Frustrating spins 1/2 on a 10-site fragment of the face-centred cubic lattice

All 10 sites have spin s = 1/2. H = Σ J Sᵢ·Sⱼ over 21 bonds:
J = 1 on 1–5, 1–6, 2–5, 2–8, 3–5, 3–6, 3–8, 3–9, 4–6, 4–9, 5–10, 6–10, 7–8, 7–9, 8–10, 9–10
J = x on 1–3, 3–7, 3–10, 5–8, 6–9
As x rises from 0, bound the first point x* at which the ground state's total spin changes.

Bounds are rounded outwards (lower ones down, upper ones up), and the intercepts and slopes of the states' lines are rounded up. Percentages come from the printed bounds.

Write H = A + xB. For x ≤ 0, Lieb–Mattis applies to the sublattices {1,2,3,4,7,10} and {5,6,8,9}, of spins 6×1/2 = 3 and 4×1/2 = 2, so S = 1. Let E be the lowest energy with S = 1, and F that of the other 5 sectors. Certified diagonalization (<0.1 s) gives, at x = 0:
S | multiplets | energy ≥ | slope ⟨B⟩ ≤
0 | 42 | −4.985 | 0.656
1 | 90 | −5.799 | 1.149
2 | 75 | −4.406 | 1.159
3 | 35 | −2.362 | 1.139
4 | 9 | 0.381 | 1.155
The one sector left out has energy ≥ 3.999.

Split B into solvable pieces, with S(…) summing spins:
  S₃·S(1,7,10) ≥ −(1/2)×(3/2 + 1) = −1.25
  S₅·S₈ ≥ −(1/2)×(1/2 + 1) = −0.75; likewise S₆·S₉
So B ≥ −1.25 − 2×0.75 = −2.75. By Weyl, F ≥ −4.985 − 2.75x while E's state at x = 0 gives E ≤ −5.798 + 1.149x, so x* ≥ 0.813/3.899 ≥ 0.208.

E and F are concave, so they lie above their chords and below their states' lines ⟨A⟩ + x⟨B⟩. The spin holds while one of E's lines is under F's chords, and has changed once one of F's lines is under E's chords. A coarse scan first finds the spin changed at x = 1.5, so start there.
x = 1.5: E ≥ −4.977 with line −2.248 − 1.819x, and F ≥ −5.063 (S = 0) with line −3.817 − 0.829x.
  −5.798 + 1.149x minus F's chord is −0.813 at 0 and 0.9885 at 1.5, so x* ≥ 1.5×0.813/1.8015 ≥ 0.67.
  −3.817 − 0.829x minus E's chord is 1.982 at 0 and −0.0835 at 1.5, so x* ≤ 1.5×1.982/2.0655 ≤ 1.44.
x = 1: E ≥ −4.735 with line −5.629 + 0.895x, and F ≥ −4.684 (S = 0) with line −3.987 − 0.695x.
  [0, 1] is safe: at worst, at 1, −4.734 < −4.684.
  −5.629 + 0.895x minus F's chord is −0.05 at 1 and 0.7765 at 1.5, so x* ≥ 1 + 0.5×0.05/0.8265 ≥ 1.03.
  −3.987 − 0.695x minus E's chord is 0.053 at 1 and −0.0525 at 1.5, so x* ≤ 1 + 0.5×0.053/0.1055 ≤ 1.26.
x = 1.1: E ≥ −4.65 with line −5.529 + 0.801x, and F ≥ −4.755 (S = 0) with line −3.96 − 0.721x.
  −5.629 + 0.895x minus F's chord is −0.05 at 1 and 0.1105 at 1.1, so x* ≥ 1 + 0.1×0.05/0.1605 ≥ 1.0311.
  −3.987 − 0.695x minus E's chord is 0.053 at 1 and −0.1015 at 1.1, so x* ≤ 1 + 0.1×0.053/0.1545 ≤ 1.0344.
x = 1.033: E ≥ −4.7057 with line −5.6027 + 0.8685x, and F ≥ −4.7068 (S = 0) with line −3.9785 − 0.7049x.
  −5.6027 + 0.8685x minus F's chord is −0.0502 at 1 and 0.0012605 at 1.033, so x* ≥ 1 + 0.033×0.0502/0.0514605 ≥ 1.0321.
  −3.9785 − 0.7049x minus E's chord is 0.0516 at 1 and −0.0009617 at 1.033, so x* ≤ 1 + 0.033×0.0516/0.0525617 ≤ 1.0324.

So 1.0321 ≤ x* ≤ 1.0324. The width is 0.029% of the lower end, and Weyl's bound reached 20% of that end. To first order in x, S = 0 would cross at (−4.985 + 5.799)/(1.149 − 0.656) ≈ 1.65. Classical spins start to cant near 0.845. Further diagonalization finds a ground state with S = 0 at x = 1.04, 1.5, 2, 3, 5 and 10.